Sums of squares for a spin-½ chain of period two with YYX, XIZ, XZ and X terms

Each cell n ∈ ℤ has two spins ½, with Pauli matrices (Xₙ, Yₙ, Zₙ) and (X′ₙ, Y′ₙ, Z′ₙ), and

H = Σₙ [Y′ₙYₙ₊₁X′ₙ₊₁ + 0.5 XₙZₙ₊₁ − 1.5 XₙZ′ₙ + 2 Xₙ].

Bound the ground-state energy per cell, e, by writing H as a constant plus squares.

Bounds are rounded outwards (lower ones down, upper ones up), but values after ≈ are rounded to the nearest. Gaps come from the printed numbers.

Term by term, e ≥ −5. Anticommuting terms do better: (Y′₁Y₂X′₂ + 0.5X₁Z₂ + 2X₂)² = 5.25, which leaves −1.5X₁Z′₁, so e ≥ −√5.25 − 1.5 ≥ −3.792.

A square A†A has a nonnegative mean, and a Pauli string's lies in [−1, 1]. Write ≃ for equality once summed over translates.
A = 3 − 3X₁Z′₁ + Y′₁Y₂X′₂ has A†A = 19 − 18X₁Z′₁ + 6Y′₁Y₂X′₂.
B = 4 + 4X₂ + X₁Z₂ + Y′₁Y₂X′₂ has B†B = 34 + 32X₂ + 8X₁Z₂ + 8Y′₁Y₂X′₂ ≃ 34 + 32X₁ + 8X₁Z₂ + 8Y′₁Y₂X′₂.
The summand of H is then ≃ (1/12) A†A + (1/16) B†B − 89/24, so e ≥ −89/24 ≈ −3.7083.

Matrix-product states of bond dimension χ give e ≤ −3.6669 (χ = 2), −3.668711 (χ = 4) and −3.668722 (χ = 8 to 32). From its unrounded means, the best has ⟨A†A⟩ = 0.246 and ⟨B†B⟩ = 0.306. With their weights these contribute 0.0205 + 0.0191 = 0.0396, which up to rounding is its excess over −89/24. The best product state found has −3.534853, which puts the correlation energy at about 0.133869. Gaps to −3.668722 below are fractions of that.

A semidefinite program finds the best squares built from all strings, of limited length, in a window of sites (ordered 1, 1′, 2, …), with leftover terms of H bounded by their size:

most factors | most sites spanned | window | strings | e ≥ | gap | time
1 | 1 | 4 | 13 | −4.537 | 649% | 0.02 s
1 | 1 | 12 | 37 | −4.536 | 648% | 0.02 s
2 | 2 | 4 | 40 | −3.6782 | 7.1% | 0.02 s
2 | 2 | 10 | 112 | −3.6710 | 1.7% | 0.1 s
2 | 3 | 6 | 100 | −3.66936 | 0.48% | 0.1 s
3 | 3 | 4 | 112 | −3.6762 | 5.6% | 0.07 s
3 | 3 | 6 | 208 | −3.668780 | 0.043% | 0.6 s
2 | 3 | 10 | 184 | −3.66916 | 0.33% | 0.8 s
3 | 4 | 6 | 397 | −3.668775 | 0.040% | 3 s

So −3.668775 ≤ e ≤ −3.668722. The lower bound comes from the row (3, 4, 6), by a separate certificate that is not printed. The row (2, 3, 6) falls from −3.66936 to −3.6702 when the squares may not use Y′ₙZₙ₊₁ anywhere, −3.6701 without Y′ₙYₙ₊₁, −3.6700 without ZₙX′ₙ, −3.66966 without Y′ₙ, −3.66960 without XₙX′ₙ, −3.66958 without X′ₙ, −3.66944 without Yₙ and −3.66944 without Zₙ. Other strings, which it uses no more than these, were not tested.

uncertified mean | best row's optimum | trial state
Y′ₙYₙ₊₁X′ₙ₊₁ | −0.254 | −0.254
XₙZₙ₊₁ | −0.133 | −0.133
XₙZ′ₙ | 0.957 | 0.957
Xₙ | −0.956 | −0.956